Ground-state bootstrap of a ring of double wells with one diagonal

On the whole of ℝ⁴, with ħ = 1, H = ½(p_x² + p_y² + p_z² + p_w²) + V and
  V = −0.5(x² + y² + z² + w²) + (x⁴ + y⁴ + z⁴ + w⁴) + 0.5[(x² − w²)² + (x² − y²)² + (x² − z²)² + (y² − z²)² + (z² − w²)²] − 0.5(x + y + z + w).
Bound the ground energy E₀ on both sides.

Bounds, including derived ones, are rounded outwards (lower ones down, upper ones up). Widths, growth factors and percentages come from the printed numbers.

Expanded, V = 2.5x⁴ − x²y² − x²z² − x²w² + 2y⁴ − y²z² + 2.5z⁴ − z²w² + 2w⁴ − 0.5x² − 0.5y² − 0.5z² − 0.5w² − 0.5x − 0.5y − 0.5z − 0.5w. The ground state is invariant under (y, w) → (w, y) and (x, z) → (z, x). The partial derivatives of V are
  V_x = 10x³ − 2xy² − 2xz² − 2xw² − x − 0.5
  V_y = −2x²y + 8y³ − 2yz² − y − 0.5
  V_z = −2x²z − 2y²z + 10z³ − 2zw² − z − 0.5
  V_w = −2x²w − 2z²w + 8w³ − w − 0.5
Stationarity, ⟨[H, O]⟩ = 0, gives
  O = xp_x: ⟨p_x²⟩ = 10⟨x⁴⟩ − 2⟨x²y²⟩ − 2⟨x²z²⟩ − 2⟨x²w²⟩ − ⟨x²⟩ − 0.5⟨x⟩
  O = yp_y: ⟨p_y²⟩ = −2⟨x²y²⟩ + 8⟨y⁴⟩ − 2⟨y²z²⟩ − ⟨y²⟩ − 0.5⟨y⟩
  O = p_x: 10⟨x³⟩ − 2⟨xy²⟩ − 2⟨xz²⟩ − 2⟨xw²⟩ − ⟨x⟩ − 0.5 = 0
  O = p_y: −2⟨x²y⟩ + 8⟨y³⟩ − 2⟨yz²⟩ − ⟨y⟩ − 0.5 = 0
  O = xp_y − yp_x: −12⟨x³y⟩ + 10⟨xy³⟩ + 2⟨xyw²⟩ − 0.5⟨x⟩ + 0.5⟨y⟩ = 0
  O = xp_w − wp_x: −12⟨x³w⟩ + 2⟨xy²w⟩ + 10⟨xw³⟩ − 0.5⟨x⟩ + 0.5⟨w⟩ = 0
So E₀ = ⟨ε⟩, with ε = 7.5x⁴ − 3x²y² − 3x²z² − 3x²w² + 6y⁴ − 3y²z² + 7.5z⁴ − 3z²w² + 6w⁴ − x² − y² − z² − w² − 0.75x − 0.75y − 0.75z − 0.75w.

Every state has ⟨O†O⟩ ≥ 0, and the ground state also has ⟨O†[H, O]⟩ ≥ 0, as O cannot lower its energy. For O = ∂_x + W, with a polynomial W, these are ⟨P⟩ ≥ 0 and ⟨N⟩ ≥ 0, where
  P = xV_x + W² − W_x, N = ½V_xx − 2WV_x + 0.5|∇W|², and likewise in the other variables.

From below:
  O = ∂_x − 0.1 + x + 0.5x² − 0.1y² − 0.1z² − 0.1w²: P₁ = 10.25x⁴ − 2.1x²y² − 2.1x²z² − 2.1x²w² + 0.01y⁴ + 0.02y²z² + 0.02y²w² + 0.01z⁴ + 0.02z²w² + 0.01w⁴ + x³ − 0.2xy² − 0.2xz² − 0.2xw² − 0.1x² + 0.02y² + 0.02z² + 0.02w² − 1.7x − 0.99
  O = ∂_y − 0.2 + y − 0.1x² + 0.4y² − 0.1z²: P₂ = 0.01x⁴ − 2.08x²y² + 0.02x²z² + 8.16y⁴ − 2.08y²z² + 0.01z⁴ − 0.2x²y + 0.8y³ − 0.2yz² + 0.04x² − 0.16y² + 0.04z² − 1.7y − 0.96
  O = ∂_z − 0.1 + z − 0.1x² − 0.1y² + 0.5z² − 0.1w²: P₃ = 0.01x⁴ + 0.02x²y² − 2.1x²z² + 0.02x²w² + 0.01y⁴ − 2.1y²z² + 0.02y²w² + 10.25z⁴ − 2.1z²w² + 0.01w⁴ − 0.2x²z − 0.2y²z + z³ − 0.2zw² + 0.02x² + 0.02y² − 0.1z² + 0.02w² − 1.7z − 0.99
  O = ∂_w − 0.2 + w − 0.1x² − 0.1z² + 0.4w²: P₄ = 0.01x⁴ + 0.02x²z² − 2.08x²w² + 0.01z⁴ − 2.08z²w² + 8.16w⁴ − 0.2x²w − 0.2z²w + 0.8w³ + 0.04x² + 0.04z² − 0.16w² − 1.7w − 0.96
  ε − 0.5P₁ − 0.5P₂ − 0.5P₃ − 0.5P₄ = 2.36x⁴ − 0.92x²y² − 0.92x²z² − 0.92x²w² + 1.91y⁴ − 0.92y²z² − 0.02y²w² + 2.36z⁴ − 0.92z²w² + 1.91w⁴ − 0.5x³ + 0.1x²y + 0.1x²z + 0.1x²w + 0.1xy² + 0.1xz² + 0.1xw² − 0.4y³ + 0.1y²z + 0.1yz² − 0.5z³ + 0.1z²w + 0.1zw² − 0.4w³ − x² − 0.94y² − z² − 0.94w² + 0.1x + 0.1y + 0.1z + 0.1w + 1.95
This is 0.86 plus a sum of squares, whose exact Gram matrix has size 9.
Hence E₀ ≥ 0.86.

From above:
  O = ∂_x + 4.2x: N₅ = −84x⁴ + 16.8x²y² + 16.8x²z² + 16.8x²w² + 23.4x² − y² − z² − w² + 4.2x + 8.32
  O = ∂_y + 3.7y: N₆ = 14.8x²y² − 59.2y⁴ + 14.8y²z² − x² + 19.4y² − z² + 3.7y + 6.345
  O = ∂_z + 4.2z: N₇ = 16.8x²z² + 16.8y²z² − 84z⁴ + 16.8z²w² − x² − y² + 23.4z² − w² + 4.2z + 8.32
  O = ∂_w + 3.7w: N₈ = 14.8x²w² + 14.8z²w² − 59.2w⁴ − x² − z² + 19.4w² + 3.7w + 6.345
  −ε − 0.12N₅ − 0.13N₆ − 0.12N₇ − 0.13N₈ − 0.08V_x − 0.09V_y − 0.08V_z − 0.09V_w = 2.58x⁴ − 0.94x²y² − 1.032x²z² − 0.94x²w² + 1.696y⁴ − 0.94y²z² + 2.58z⁴ − 0.94z²w² + 1.696w⁴ − 0.8x³ + 0.18x²y + 0.16x²z + 0.18x²w + 0.16xy² + 0.16xz² + 0.16xw² − 0.72y³ + 0.16y²z + 0.18yz² − 0.8z³ + 0.18z²w + 0.16zw² − 0.72w³ − 1.428x² − 1.282y² − 1.428z² − 1.282w² + 0.326x + 0.359y + 0.326z + 0.359w − 3.4765
This is −6 plus a sum of squares, whose exact Gram matrix has size 9.
Hence E₀ ≤ 6.

Give weight 1 to x, y, z and w and weight 2 to each momentum. Both conditions, for all O up to a total weight, and stationarity, for products of two such O, form a semidefinite program in the moments. Its least and greatest ⟨H⟩ bound E₀, and its duals are checked exactly. The width between the bounds is relative to the zero-point energy, E₀ − min V ≈ 4.02.

constraints | free moments | lower | upper | width | seconds
⟨V⟩ with position moments only | 29 | −1.4323 | none | — | 0.04
weight 2, without ⟨O†[H, O]⟩ ≥ 0 | 26 | 0.94 | none | — | 0.07
weight 2 (19 operators) | 40 | 0.94 | 5.50 | 1.1 | 0.1
weight 3 (55 operators) | 140 | 2.549 | 2.89 | 0.085 | 2
weight 4 (140 operators) | 332 | 2.58500 | 2.596 | 0.0027 | 44

Trial states give E₀ ≤ 2.5939 (Hartree product) and E₀ ≤ 2.58545 (15 oscillator states a variable).

With constraints left out at weight 3, each bound's distance from the opposite end of the best interval, [2.58500, 2.58545], grows by the factor in brackets:

restriction | lower | upper
momenta appear in no product | 2.529 (×1.5) | 5.49 (×9.5)
no O above weight 2 mixes three variables | 2.549 (×1.0) | 2.89 (×1.0)
⟨O†[H, O]⟩ ≥ 0 only to weight 2, stationarity kept | 0.94 (×45) | 5.50 (×9.6)
⟨O†O⟩ only to weight 2 | 0.94 (×45) | 5.47 (×9.5)
no O of weight 3 acts on y or w | 1.78 (×22) | 3.91 (×4.3)

The same constraints bound other means. The further columns are uncertified.

mean of | certified at weight 3 | a loose optimum at weight 2, without ⟨O†[H, O]⟩ ≥ 0 | Hartree product state
x | [0.099, 0.189] | 0.046 | 0.13
y | [0.117, 0.199] | 0.057 | 0.15
x² | [0.251, 0.302] | 0.50 | 0.27
y² | [0.269, 0.315] | 0.50 | 0.29
xy | [0.001, 0.048] | 0.0051 | 0.020
yw | [−0.011, 0.060] | 0.0032 | 0.022
x⁴ | [0.179, 0.223] | 0.25 | 0.18
p_x² | [1.03, 1.20] | 0.51 | 1.05

The covariance of x and y is in [−0.037, 0.037], which leaves its sign open. The variance of y is at least 0.229, so the dipole sum rule makes its polarizability at least 4 × 0.229² ≥ 0.209. A Gaussian with variances 0.23, 0.24, 0.23 and 0.24, centred at (0.11, 0.13, 0.11, 0.13), gives E₀ ≤ 2.750, above the best upper bound by 4.1% of the zero-point energy.